Moment hierarchy for the mixed-spin (5/2, 1) Heisenberg model on the two-sublattice square lattice

Spins 5/2 (A sites) and 1 (B sites) sit on the infinite square lattice. Its 2D cell has two sites (A, B), and B(1,0) is B shifted by (1,0) cells. Each cell's four bonds are equivalent, with J = 1: A–B, A–B(1,0), A–B(0,1), A–B(1,1).
H = Σ J Sᵢ·Sⱼ counts each bond once, with ħ = 1. Bound the ground-state energy per site, e.

Bounds and proved ranges are rounded outwards (lower ends down, upper ends up). Gaps and percentages come from the printed numbers.

Let c be the mean of ⟨S·S⟩ over the bonds. Then e = 2c. Squares give a first bound. Their four-spin terms cancel by S×S = iS, and an unbonded pair is given its extreme S·S.
Let S be B's spin, and L the sum over A, A(−1,0), A(0,−1), A(−1,−1). For U = −11S − L + iS×L and V = 11 + S·L,
  0 ≤ U†·U + V² = 363 + 63S·L + 3L².
On average S·L = 4c and L² ≤ 110, so 252c ≥ −693.
Multiplying by 0.007937 gives e ≥ −5.50035 + R, with the remainder R = −0.00013 c (rounded away from zero). Since c ≤ 5/2, R ≥ −0.00033. So e ≥ −5.5007.

Any state bounds e from above. These repeat a unit along the given cell vectors, perhaps with commuting or disjoint gates on top, so that interval arithmetic can evaluate them on the infinite lattice.
optimized unit | repeated by | e ≤
two unentangled spins | (1,0) (0,1) | −5 + 10⁻⁶
two spins with 4 commuting gates exp(−iθSᶻSᶻ), one a bond, in local axes | (1,0) (0,1) | −5.3696
one 6-site cluster | (1,1) (1,−2) | −5.2341
one 6-site cluster joined by three 2-site gates | (1,1) (1,−2) | −5.3421

The matrix ⟨P†Q⟩ over any list of operators is positive semidefinite in every state. A ground state averaged over symmetries keeps its energy, so entries can be equated under translations and 8 point operations, and many vanish or coincide by spin symmetries and time reversal. Optimizing over the remaining entries, or moments, is a semidefinite program, whose dual certificate is verified in interval arithmetic. Lists are centred on A and B, with 1 included, and reach is the sum of an operator's sites' distances from the centre, in bonds. For example, with A, B, B(1,0) as sites 0 to 2, the matrix's real part, summed over components, includes
P \ Q | S₀ | S₁ | S₂ | iS₀×S₁ | iS₀×S₂
S₀ | 35/4 | c | c | −c | −c
S₁ | c | 2 | ⟨S₁·S₂⟩ | c | 0
S₂ | c | ⟨S₁·S₂⟩ | 2 | 0 | c
iS₀×S₁ | −c | c | 0 | 35/2 − c − ⟨(S₀·S₁)²⟩ | (35/4)⟨S₁·S₂⟩ − Re⟨(S₀·S₁)(S₀·S₂)⟩
iS₀×S₂ | −c | 0 | c | (35/4)⟨S₁·S₂⟩ − Re⟨(S₀·S₁)(S₀·S₂)⟩ | 35/2 − c − ⟨(S₀·S₂)²⟩

rung | operators added (how many at each centre) | moments | e ≥ | relative gap to −5.3696 | seconds
1 | Sᵢ to reach 1 (5+5) | 5 | −8.3667 | 56% | <0.1
2 | Sᵢ to reach 7 (113+113) | 98 | −8.3667 | 56% | 0.2
3 | Sᵢ·Sⱼ on bonds to reach 7 (64+64) | 181 | −8.3667 | 56% | 0.3
4 | Sᵢ×Sⱼ on bonds to reach 7 (64+64) | 336 | −5.5775 | 3.9% | 1
5 | rank-2 SᵢSⱼ on bonds to reach 7 (64+64) | 336 | −5.5770 | 3.9% | 1
6 | products of spins two steps apart to reach 2 (42+42) | 642 | −5.4406 | 1.3% | 2
7 | three-spin products to reach 3 (72+72) | 1361 | −5.4329 | 1.2% | 4
8 | Sᵢ·Sⱼ on bonds to reach 15 (256+256); Sᵢ×Sⱼ on bonds to reach 11 (144+144); rank-2 SᵢSⱼ on bonds to reach 15 (256+256); products of spins two steps apart to reach 8 (474+474); three-spin products to reach 5 (136+136) | 5161 | −5.4298 | 1.1% | 190
Rank 2 is the symmetric traceless part of the tensor product, and pairs two steps apart get all three products. Three-spin products live on connected triples, as Sᵢ(Sⱼ·Sₖ) and Sᵢ·(Sⱼ×Sₖ). The levels of a four-arm star require 4c ≥ −11, but rungs 1, 2, 3, 4 and 5 have −16.733, −16.733, −16.733, −11.155 and −11.154. Rung 6 has −10.881.

Starting from rung 7's −5.4329, each group of operators is either dropped or extended by one shell, and the extensions' gains were used to choose rung 8:
operators | e ≥ if dropped | next reach (how many) | moments | e ≥ if extended
Sᵢ | −5.4608 | 8 (145+145) | 1551 | −5.4329
Sᵢ·Sⱼ on bonds | −5.4390 | 9 (100+100) | 1453 | −5.4329
Sᵢ×Sⱼ on bonds | −5.5940 | 9 (100+100) | 1543 | −5.4328
rank-2 SᵢSⱼ on bonds | −5.4330 | 9 (100+100) | 1635 | −5.4329
products of spins two steps apart | −5.4377 | 4 (138+138) | 1700 | −5.4314
three-spin products | −5.4406 | 4 (88+88) | 1488 | −5.4329
Dropping Sᵢ×Sⱼ on bonds costs most, 0.1611 or 255% of that rung's gap. Of the extensions that were run, that of products of spins two steps apart gains most, 0.0015 or 2.4% of that rung's gap. Adding products of spins two steps apart gained 0.1364 at first, but only 0.0048 of that is lost by dropping them now.

Rung 8 raises the −5.5007 worked out above to −5.4298, with a separate certificate that isn't printed. So −5.4298 ≤ e ≤ −5.3696, which is 0.3696 to 0.4298 below the unentangled state's −5. Quantum Monte Carlo on 968 sites at temperature 1/20 gives an uncertified −5.4253 ± 0.0009, 7.5% of the way from the lower bound to the upper. Minimizing and maximizing a mean under rung 7 and e ≤ −5.3696 bounds it too.
symmetry-averaged mean | rung 8, uncertified | proved range
S·S on A–A(1,0) (2 steps) | 6.090 | 5.743 to 6.206
S·S on A–A(1,1) (2 steps) | 6.001 | 5.609 to 6.180
S·S on A–B(−1,0) (3 steps) | −2.282 | −2.479 to −2.013
S·S on A–B(−1,−1) (3 steps) | −2.252 | −2.520 to −1.858
S·S on A–A(2,0) (4 steps) | 5.919 | 5.094 to 6.186